A few dressed operators in place of all of T1 and T2: 10 electrons in 8 orbitals of Co(NH₂)₂⁺ with its Co–N5 bond stretched to 2.30 Å

Co(NH₂)₂⁺, linear at the metal, with its Co–N5 bond stretched from 1.76 to 2.30 Å. It lies in the yz plane. Bond lengths in Å: Co–N2 1.76. We keep 10 electrons in 8 localized ROHF/def2-SVP orbitals of the quintet, and freeze the other 34. Filled in the mean field: 1 = dxy(Co), 2 = σ(Co–N2), 3 = px(N2). Half filled: 4 = dx²−y²(Co), 5 = dyz(Co), 6 = dxz(Co), 7 = px(N5). Empty: 8 = σ*(Co–N2).

H = Σ h_pq E_pq + ½ Σ (pq|rs)(E_pq E_rs − δ_qr E_ps), where E_pq = a_p†a_q + b_p†b_q, and a and b annihilate up and down electrons. Our bounds are for this finite model, defined by these rounded integrals, with h_pq = h_qp, (pq|rs) = (qp|rs) = (rs|pq) and all others zero. Repulsion integrals under 2 were replaced by their mean field. All energies are in millihartree.
h11 = −6101, h22 = −4571, h33 = −3822, h44 = −6143, h55 = −6081, h66 = −6007, h77 = −2451, h88 = −3334, h24 = 27, h28 = 207, h36 = 498, h37 = −9, h48 = 22, h67 = 51
(11|11) = 972, (11|22) = 373, (11|33) = 307, (11|44) = 941, (11|55) = 903, (11|66) = 887, (11|77) = 220, (11|88) = 377, (22|22) = 666, (22|33) = 541, (22|44) = 374, (22|55) = 390, (22|66) = 392, (22|77) = 148, (22|88) = 341, (33|33) = 572, (33|44) = 308, (33|55) = 315, (33|66) = 328, (33|77) = 134, (33|88) = 295, (44|44) = 994, (44|55) = 911, (44|66) = 900, (44|77) = 220, (44|88) = 379, (55|55) = 987, (55|66) = 894, (55|77) = 225, (55|88) = 379, (66|66) = 952, (66|77) = 223, (66|88) = 377, (77|77) = 681, (77|88) = 241, (88|88) = 294
(12|12) = 2, (13|13) = 2, (14|14) = 21, (15|15) = 38, (16|16) = 37, (18|18) = 7, (23|23) = 70, (24|24) = 2, (25|25) = 4, (26|26) = 4, (28|28) = 64, (34|34) = 2, (35|35) = 2, (36|36) = 35, (38|38) = 10, (45|45) = 40, (46|46) = 36, (48|48) = 7, (56|56) = 37, (58|58) = 6, (68|68) = 6, (78|78) = 5
(11|24) = −5, (11|28) = 26, (11|36) = −113, (11|37) = 4, (11|48) = −5, (11|67) = −13, (22|28) = −132, (22|36) = 22, (22|37) = −3, (22|48) = −2, (22|67) = −5, (33|24) = 3, (33|28) = −106, (33|36) = 49, (33|37) = −4, (33|67) = −4, (44|24) = −6, (44|28) = 26, (44|36) = −115, (44|37) = 4, (44|48) = −6, (44|67) = −13, (55|24) = −7, (55|28) = 20, (55|36) = −113, (55|37) = 3, (55|67) = −13, (66|24) = −4, (66|28) = 16, (66|36) = −121, (66|37) = 4, (66|48) = −10, (66|67) = −14, (77|28) = 18, (77|36) = −17, (77|67) = 2, (88|28) = −21, (88|36) = −17, (88|67) = −2
(12|18) = 3, (12|56) = 2, (13|16) = −7, (13|25) = −2, (13|45) = 3, (15|23) = −4, (15|26) = 2, (15|34) = −3, (15|46) = 16, (15|68) = 3, (16|25) = 3, (16|45) = −17, (16|58) = 3, (18|56) = −4, (23|26) = 5, (23|34) = 4, (23|38) = −11, (23|46) = −3, (23|68) = −5, (24|48) = 2, (25|45) = −3, (25|58) = 3, (26|38) = −3, (26|46) = 2, (26|68) = 2, (28|36) = −25, (28|37) = 2, (34|46) = −7, (35|56) = −7, (36|37) = −2, (36|67) = 2, (45|58) = −3, (46|68) = 3

Can we bound the energy E of the lowest quintet to within 0.2 with a few well-chosen sums of cubic operators? The variational 2-RDM (two-electron reduced density matrix) lower bound, or bootstrap, is a semidefinite program. Its unknowns are the one- and two-body moments (expectation values), and it minimizes ⟨H⟩ under conditions that the true state meets. The moments that it finds, the minimizer, need not be those of any state. They can be taken real, and averaged over spin rotations and the changes of orbitals' signs that leave H unchanged. For an open shell, averaging over rotations makes the program smaller but the bound weaker. We start with the sum rules ⟨N⟩ = 10, ⟨E_pq N⟩ = 10⟨E_pq⟩ and ⟨S²⟩ = 6, and with ⟨O†O⟩ ≥ 0 for every O that removes two electrons (the P condition), adds two (Q) or moves one (G). The three-index conditions T1 and T2 are large, so we impose them only on a few chosen operators, such as eigenvectors of their matrices at the current minimizer. Each can give a separate inequality, or a row of a small matrix, which covers their combinations too. At each step we try further conditions, shortlist them by their results, and from that list keep the cheapest that meets the target, or else the cheapest that gains at least three quarters as much as the best.

For orbital 1, say, α1 = a1†a1, β1 = b1†b1, α1′ = 1 − α1, n1 = E11, m1 = 2 − n1, q1 = n1 − 1, S1 is its spin, and s1 and d1 project on single and double occupation. A configuration lists the number of electrons in each orbital. The upper bound comes from a trial state, here the lowest quintet eigenvector, at −28933.401. Its main configurations, with their weights rounded down, are 22211110 99.5%, 20211112 0.22%, 21111211 0.09%, 21211111 0.03%, 22111210 0.02%. Numbers are computed in floating point unless they are called proved. Proved bounds are rounded outwards. Unproved energies and gains can be off by 1 in their last digit, as we round them so that they add up. Working uses the printed numbers, an expectation value given without working uses the unrounded moments, and a 0 may be a small number rounded.

Step 1. P, Q and G give −28936.723, which leaves a gap of 3.322. We show a few of the moments, rounded, in units of 10⁻⁴. We mostly pick ones that differ a lot from the trial state's, or that a test below depends on.
moment | meaning | trial state | minimizer
d8 | σ*(Co–N2) doubly occupied | 24 | 44
m1 | holes in dxy(Co) | 2 | 4481
q4 | excess electrons in dx²−y²(Co) | 1 | 4085
s4 | dx²−y²(Co) singly occupied | 9999 | 5910
S7·S8 | spin correlation of px(N5) and σ*(Co–N2) | 2 | 22
E82² | a pair from σ(Co–N2) to σ*(Co–N2) | −939 | −1050
E51E64 | electrons from dxy(Co) to dyz(Co) and from dx²−y²(Co) to dxz(Co) | 0 | −1181
Against the trial state, the minimizer changes the terms of H that move no electrons by +7.60. Among the others, it saves most on moving two electrons from dxy(Co) and dx²−y²(Co) to dyz(Co) and dxz(Co) (−7.79).

Erdahl's T1 condition is ⟨O†O + OO†⟩ ≥ 0 for any sum O of products of three annihilators. The three-body terms cancel. T2 is like T1, but for products of a creator followed by two annihilators.
We count one eigenvector for each spin multiplet, and mark the quartets with a star. T1's lowest eigenvalues are −74, −70, −63, −26, −22, −16, −15, −14, −11, −11, −9.3, −9.2, −8.3, −8.3. T2's lowest eigenvalues are −317, −316, −73, −34, −34, −34, −34, −33, −26, −26, −26, −25, −25, −25.

To find the numbered tests, we scan thousands of simple three-index inequalities at the minimizer, and pick a few that it breaks, favouring short ones with a large estimated gain.

(1) This tests the spins and occupations of px(N5) and σ*(Co–N2) with the T2 operators u = E87a8 and v = n8a7, writing (u,v) for ⟨u†v + vu†⟩.
(u,u) = ⟨n8 − d8 − 2 S7·S8⟩ = 101 − 44 − 2(22) = 13
(v,v) = ⟨n8 + 2 d8⟩ = 101 + 2(44) = 189
(u,v) = ⟨−½ n8 − d8⟩ = −½(101) − 44 = −94.5
For O = 2u + v, (O,O) = 4(13) + 189 + 4(−94.5) = −137, which is impossible. The trial state gives 32.

T2′ extends T2 by letting each of its two squares add its own single annihilators, on any of the same orbitals, to O. Three sets in braces give the orbitals for each of O's three factors. Eigenvectors halfway to the trial state are taken at the mean of its moments and the minimizer's.
A condition's cost is its number of Lagrange multipliers: one for an equation or inequality, and r(r + 1)/2 for each spin block with r rows, which makes 6304 for P, Q and G. Its gain is the rise in the bound when we add it and solve again.
To search for good orbitals for a type of condition, we estimate the gains of many choices, solve with up to three of the most promising, and list the best. Other candidates may just take the orbitals of a numbered test. In all we solve with 12 conditions, and list 11.
condition | cost | gain
lowest T1 eigenvector | 1 | 0.237
lowest T2 eigenvector | 1 | 0.959
(1) with any coefficients | 3 | 0.051
12 lowest T1 eigenvectors as separate inequalities | 12 | 0.524
12 lowest T2 eigenvectors as separate inequalities | 12 | 1.208
24 lowest T1 eigenvectors as separate inequalities | 24 | 0.550
12 lowest T1 eigenvectors as one matrix | 78 | 0.548
12 lowest T2 eigenvectors as one matrix | 78 | 1.248
12 lowest T2 eigenvectors halfway to the trial state as one matrix | 78 | 1.732
T2′ on the commutators [H, a_p] | 300 | 0.000
T1 on {1,6}{4,5,8}{4,5,6,8} | 423 | 0.318
We keep the 12 lowest T2 eigenvectors halfway to the trial state as one matrix, and the gap falls to 1.590.

Step 2.
moment | meaning | trial state | minimizer
m1 | holes in dxy(Co) | 2 | 2262
q7 | excess electrons in px(N5) | 0 | 2
s4 | dx²−y²(Co) singly occupied | 9999 | 7954
q7n8 | excess electrons in px(N5) times electrons in σ*(Co–N2) | 0 | −10
E51E64 | electrons from dxy(Co) to dyz(Co) and from dx²−y²(Co) to dxz(Co) | 0 | −383

T1's lowest eigenvalues are −20, −16, −15, −13, −12, −10, −9.1, −9.1, −7.9, −6.5, −5.6, −5.3, −3.5, −1.7. T2's lowest eigenvalues are −39, −32, −29, −26, −25, −22, −19, −18, −17, −16, −16, −14, −14, −14. The lowest eigenvector of T2 begins 0.37 b5†b5b1 + 0.35 a5†a5b1 − 0.33 b6†b6b1 + 0.32 b6†b5b4 + 0.32 b5†b6b4. These terms carry 57% of its weight, and on their own give ⟨O†O + OO†⟩ = 972, so the small terms are what makes it negative.

(2) This tests a diagonal element of T1 on px(N5) and σ*(Co–N2), with u = a7b7a8.
(u,u) = ⟨α7β7α8 + α7′β7′α8′⟩ = ⟨½ − ½ q7 − ½ s7 + ½ q7n8⟩ = 5000 − ½(2) − ½(9998) + ½(−10) = −5, which is impossible. The trial state gives 0.

Braces limit O to some orbitals.
We solve with 11 conditions, and list 10.
condition | cost | gain
lowest T1 eigenvector | 1 | 0.018
lowest T2 eigenvector | 1 | 0.052
T1 on {7,8} | 3 | 0.024
12 lowest T1 eigenvectors as separate inequalities | 12 | 0.127
12 lowest T2 eigenvectors as separate inequalities | 12 | 0.301
T2 on {5}†{2,8}{2,4,8} | 42 | 0.080
12 lowest T1 eigenvectors as one matrix | 78 | 0.167
12 lowest T2 eigenvectors as one matrix | 78 | 0.363
18 lowest T1 eigenvectors as one matrix | 171 | 0.192
12 lowest T2 eigenvectors in one matrix with those kept | 300 | 0.418
We keep the 12 lowest T2 eigenvectors as one matrix, and the gap falls to 1.227.

Step 3.
moment | meaning | trial state | minimizer
m1 | holes in dxy(Co) | 2 | 1002
q4 | excess electrons in dx²−y²(Co) | 1 | 885
q7 | excess electrons in px(N5) | 0 | 1
m2q7 | holes in σ(Co–N2) times excess electrons in px(N5) | 0 | −8
E51E64 | electrons from dxy(Co) to dyz(Co) and from dx²−y²(Co) to dxz(Co) | 0 | −194

T1's lowest eigenvalues are −15, −15, −9.9, −9.8, −8.0, −7.5, −7.2, −6.9, −5.8, −4.3, −3.0, −2.8, −2.0, −1.8. T2's lowest eigenvalues are −29, −29, −20, −20, −19, −18, −17, −17, −16, −16, −15, −14, −14, −13.

(3) This tests a diagonal element of T2 on σ(Co–N2) and px(N5), with u = E27a7.
(u,u) = ⟨½ − ½ q7 − ½ s7 + ½ m2q7⟩ = 5000 − ½(1) − ½(9999) + ½(−8) = −4, which is impossible. The trial state gives 0.

condition | cost | gain
(3) alone | 1 | 0.023
12 lowest T1 eigenvectors as separate inequalities | 12 | 0.030
12 lowest T2 eigenvectors as separate inequalities | 12 | 0.078
20 lowest T1 eigenvectors as separate inequalities | 20 | 0.032
12 lowest T1 eigenvectors as one matrix | 78 | 0.039
12 lowest T1 eigenvectors halfway to the trial state as one matrix | 78 | 0.053
12 lowest T2 eigenvectors as one matrix | 78 | 0.129
12 lowest T2 eigenvectors halfway to the trial state as one matrix | 78 | 0.116
T1 on {8}{1,7}{2,4,7} | 81 | 0.028
T2′ on the commutators [H, a_p] | 300 | 0.000
12 lowest T2 eigenvectors in one matrix with those kept | 666 | 0.237
We keep the 12 lowest T2 eigenvectors in one matrix with those kept, and the gap falls to 0.990.

Step 4. The unit is now 10⁻⁵.
moment | meaning | trial state | minimizer
m1 | holes in dxy(Co) | 24 | 9328
s4 | dx²−y²(Co) singly occupied | 99986 | 92071
q7n8 | excess electrons in px(N5) times electrons in σ*(Co–N2) | 0 | −71
E76 | an electron from dxz(Co) to px(N5) | −4 | 52
E51E64 | electrons from dxy(Co) to dyz(Co) and from dx²−y²(Co) to dxz(Co) | −1 | −1724
Against the trial state, the minimizer changes the terms of H that move no electrons by +2.19. Among the others, it saves most on moving two electrons from dxy(Co) and dx²−y²(Co) to dyz(Co) and dxz(Co) (−1.14), then two electrons from σ(Co–N2) and px(N2) to dxz(Co) and σ*(Co–N2) (−0.36), then an electron from px(N2) to dxz(Co) (−0.35).

T1's lowest eigenvalues are −82, −75, −61, −38, −33, −33, −30, −28, −17, −16, −8.4, −0.9. T2's lowest eigenvalues are −109, −102, −101, −100, −86, −86, −85, −84, −83, −80, −76, −73, −70, −68. The lowest eigenvector of T2 begins 0.36 a8†b8a6 − 0.31 a3†b6a6 + 0.30 a2†b6a4 − 0.30 a2†a6b4 + 0.27 a3†b4a4. These terms carry 48% of its weight, and on their own give ⟨O†O + OO†⟩ = 13.

(4) This tests the spins and occupations of dxz(Co), px(N5) and σ*(Co–N2) with the T1 operators u = a7b7a8, v = a6b7a8 and w = b6a7a8.
(u,u) = ⟨α7β7α8 + α7′β7′α8′⟩ = ⟨½ − ½ q7 − ½ s7 + ½ q7n8⟩ = −35, which is already impossible
(v,v) = ⟨α6β7α8 + α6′β7′α8′⟩ = ⟨¼ − ¼ q6 − ¼ q7 + ¼ q6q7 + ¼ q6n8 + ¼ q7n8 − ⅓ S6·S7 + ⅓ S6·S8 − ⅓ S7·S8⟩ = 16561
(w,w) = ⟨β6α7α8 + β6′α7′α8′⟩ = ⟨¼ − ¼ q6 − ¼ q7 + ¼ q6q7 + ¼ q6n8 + ¼ q7n8 − ⅓ S6·S7 − ⅓ S6·S8 + ⅓ S7·S8⟩ = 16550
(u,v) = ⟨−a7†a6 + a7†a6β7 + a7†a6α8⟩ = ⟨−½ E76 + ½ E76n7 + ⅙ E76n8 − ⅙ E86E78⟩ = −9
(u,w) = ⟨b7†b6 − b7†b6α7 − b7†b6α8⟩ = ⟨½ E76 − ½ E76n7 − ⅓ E76n8 − ⅙ E86E78⟩ = 0
(v,w) = ⟨−a6†b7†b6a7⟩ = ⟨⅔ S6·S7⟩ = 16552
For O = 12u + v − w, (O,O) = 144(−35) + 16561 + 16550 + 24(−9) − 24(0) − 2(16552) = −5249, which is impossible. The trial state gives 12.7.

We solve with 11 conditions, and list 10.
condition | cost | gain
lowest T1 eigenvector | 1 | 0.005
(4) alone | 1 | 0.013
12 lowest T1 eigenvectors as separate inequalities | 12 | 0.033
12 lowest T2 eigenvectors as separate inequalities | 12 | 0.088
24 lowest T2 eigenvectors as separate inequalities | 24 | 0.090
10 lowest T1 eigenvectors halfway to the trial state as one matrix | 55 | 0.045
12 lowest T1 eigenvectors as one matrix | 78 | 0.052
12 lowest T2 eigenvectors as one matrix | 78 | 0.105
T2 on {5,6}†{2,8}{1,2,8} | 157 | 0.023
12 lowest T2 eigenvectors in one matrix with those kept | 1176 | 0.193
We keep the 12 lowest T2 eigenvectors in one matrix with those kept, and the gap falls to 0.797.

Step 5. The unit is now 10⁻⁴.
moment | meaning | trial state | minimizer
m1 | holes in dxy(Co) | 2 | 1267
q4 | excess electrons in dx²−y²(Co) | 1 | 1165
q5 | excess electrons in dyz(Co) | 1 | 54
S1·S5 | spin correlation of dxy(Co) and dyz(Co) | 0 | 295
E51E64 | electrons from dxy(Co) to dyz(Co) and from dx²−y²(Co) to dxz(Co) | 0 | −189

T1's lowest eigenvalues are −11, −9.8, −6.7, −4.8, −4.3, −3.5, −3.2, −2.8, −2.4, −1.5, −0.9, −0.6, −0.5, −0.4. T2's lowest eigenvalues are −11, −11, −10, −10, −7.8, −7.8, −7.2, −7.0, −6.9, −6.9, −6.7, −6.6, −6.6, −6.1. The lowest eigenvector of T1 begins 0.96 b8b5a5 + 0.17 b5a5b4 − 0.13 b8b6a6 − 0.09 b6a5b1 + 0.07 a6b5b1. These terms carry 98% of its weight, and on their own give ⟨O†O + OO†⟩ = −10.

(5) This tests the spins and occupations of dxy(Co), px(N2) and dyz(Co) with the T2 operators u = E25a5, v = E31a5 and w = E35a1.
(u,u) = ⟨½ − ½ q5 − ½ s5 + ½ m2q5⟩ = 5000 − ½(54) − ½(9946) + ½(−18) = −9, which is already impossible
(v,v) = ⟨½ m1 + ½ m3 − ½ m1m3 − ½ m1q5 + ½ m3q5 − 2 S1·S3⟩ = ½(1267) + ½(22) − ½(16) − ½(81) + ½(−4) − 2(3) = 588
(w,w) = ⟨½ m1 + ½ m3 − ½ m1m3 − ½ m1q5 + ½ m3q5 − 2 S3·S5⟩ = ½(1267) + ½(22) − ½(16) − ½(81) + ½(−4) − 2(0) = 594
(u,v) = ⟨½ E31E52⟩ = ½(−2) = −1
(u,w) = ⟨−½ E31E52 − ½ E51E32⟩ = −½(−2) − ½(10) = −4
(v,w) = ⟨−¼ m1 − ¼ m3 + ¼ m1m3 + ¼ m1q5 − ¼ m3q5 + S1·S3 − S1·S5 + S3·S5⟩ = −¼(1267) − ¼(22) + ¼(16) + ¼(81) − ¼(−4) + 3 − 295 + 0 = −589
For O = 3u + v + w, (O,O) = 9(−9) + 588 + 594 + 6(−1) + 6(−4) + 2(−589) = −107, which is impossible. The trial state gives 9.7.

condition | cost | gain
lowest T2 eigenvector | 1 | 0.010
(5) alone | 1 | 0.008
12 lowest T1 eigenvectors as separate inequalities | 12 | 0.027
12 lowest T2 eigenvectors as separate inequalities | 12 | 0.043
15 lowest T1 eigenvectors as separate inequalities | 15 | 0.027
12 lowest T1 eigenvectors as one matrix | 78 | 0.036
12 lowest T1 eigenvectors halfway to the trial state as one matrix | 78 | 0.036
12 lowest T2 eigenvectors as one matrix | 78 | 0.050
T1 on {3,7}{7,8}{5,6,7} | 199 | 0.033
12 lowest T2 eigenvectors in one matrix with those kept | 1830 | 0.123
We keep the 12 lowest T2 eigenvectors in one matrix with those kept, and the gap falls to 0.674.

Step 6. The unit is now 10⁻⁵.
moment | meaning | trial state | minimizer
m1 | holes in dxy(Co) | 24 | 15392
q7 | excess electrons in px(N5) | 0 | 12
s4 | dx²−y²(Co) singly occupied | 99986 | 86241
m2q7 | holes in σ(Co–N2) times excess electrons in px(N5) | 0 | −36
E51E64 | electrons from dxy(Co) to dyz(Co) and from dx²−y²(Co) to dxz(Co) | −1 | −2249

T1's lowest eigenvalues are −58, −50, −49, −45, −36, −18, −15, −14, −10, −5.5, −2.3. T2's lowest eigenvalues are −68, −62*, −61, −58, −58, −54, −53, −51, −50, −46, −45, −44, −41, −40. The lowest eigenvector of T2 begins 0.33 b7†b8b7 + 0.33 a7†b8a7 + 0.30 a8†b8a8 + 0.23 a4†b7a7 − 0.20 b7†b5b1. These terms carry 40% of its weight, and on their own give ⟨O†O + OO†⟩ = 11647.

(6) This tests the amplitude for moving an electron from σ(Co–N2) to dx²−y²(Co) with the T2 operators u = b2†a7b7, v = b4†a7b7 and w = b8†a7b7.
(u,u) = ⟨β2′α7β7 + β2α7′β7′⟩ = ⟨½ − ½ q7 − ½ s7 + ½ m2q7⟩ = 50000 − ½(12) − ½(99987) + ½(−36) = −17.5, which is already impossible
(v,v) = ⟨β4′α7β7 + β4α7′β7′⟩ = ⟨½ − ½ s7 − ½ q4q7⟩ = 50000 − ½(99987) − ½(−10) = 11.5
(w,w) = ⟨α7β7β8′ + α7′β7′β8⟩ = ⟨½ + ½ q7 − ½ s7 − ½ q7n8⟩ = 50000 + ½(12) − ½(99987) − ½(−30) = 27.5
(u,v) = ⟨b4†b2 − b4†b2α7 − b4†b2β7⟩ = ⟨−½ E42q7⟩ = −½(−8) = 4
(u,w) = ⟨b8†b2 − b8†b2α7 − b8†b2β7⟩ = ⟨−½ E82q7⟩ = −½(−8) = 4
(v,w) = ⟨b8†b4 − b8†b4α7 − b8†b4β7⟩ = ⟨−½ E84q7⟩ = −½(13) = −6.5
For O = 5u − v − w, (O,O) = 25(−17.5) + 11.5 + 27.5 − 10(4) − 10(4) + 2(−6.5) = −491.5, which is impossible. The trial state gives 4.4.

We solve with 10 conditions, and list 9.
condition | cost | gain
lowest T1 eigenvector | 1 | 0.005
T2 on {2,4,8}†{7}{7} | 6 | 0.008
11 lowest T1 eigenvectors as separate inequalities | 11 | 0.013
12 lowest T2 eigenvectors as separate inequalities | 12 | 0.039
11 lowest T1 eigenvectors as one matrix | 66 | 0.019
12 lowest T2 eigenvectors as one matrix | 67 | 0.044
T2 on {2,6,8}†{7}{3,7,8} | 141 | 0.013
24 lowest T2 eigenvectors as one matrix | 277 | 0.082
12 lowest T2 eigenvectors in one matrix with those kept | 2557 | 0.099
We keep the 24 lowest T2 eigenvectors as one matrix, and the gap falls to 0.592.

We stop here, at our limit of six steps.

These six additions cost 4105, and fall short of the target. Leaving out each addition in turn would lose 0.000, 0.000, 0.000, 0.000, 0.173 and 0.082. For comparison, P, Q and G would leave 2.385 with all of T1 at a cost of 15792, or 0.090 with all of T2′ at a cost of 164856.

For the member of the multiplet with Sz = S, which S₊ annihilates, instead of the average over rotations, P, Q and G alone would cost 18200 and leave an energy gap of 0.217.

For the conditions that we kept, the Lagrange multipliers write H as a constant plus terms with nonnegative expectation values (a sum-of-squares certificate, too long to print). Rounding them and the trial state, checking in exact arithmetic and rounding the result outwards proves −28933.994 ≤ E ≤ −28933.401.
Evaluating the certificate in the trial state shows where the remaining gap is, rounded so as to add up: 0.001 in P, 0.071 in Q, 0.116 in G, 0.002 in step 4's addition, 0.326 in step 5's addition and 0.076 in step 6's addition. The other conditions have under 0.001 each.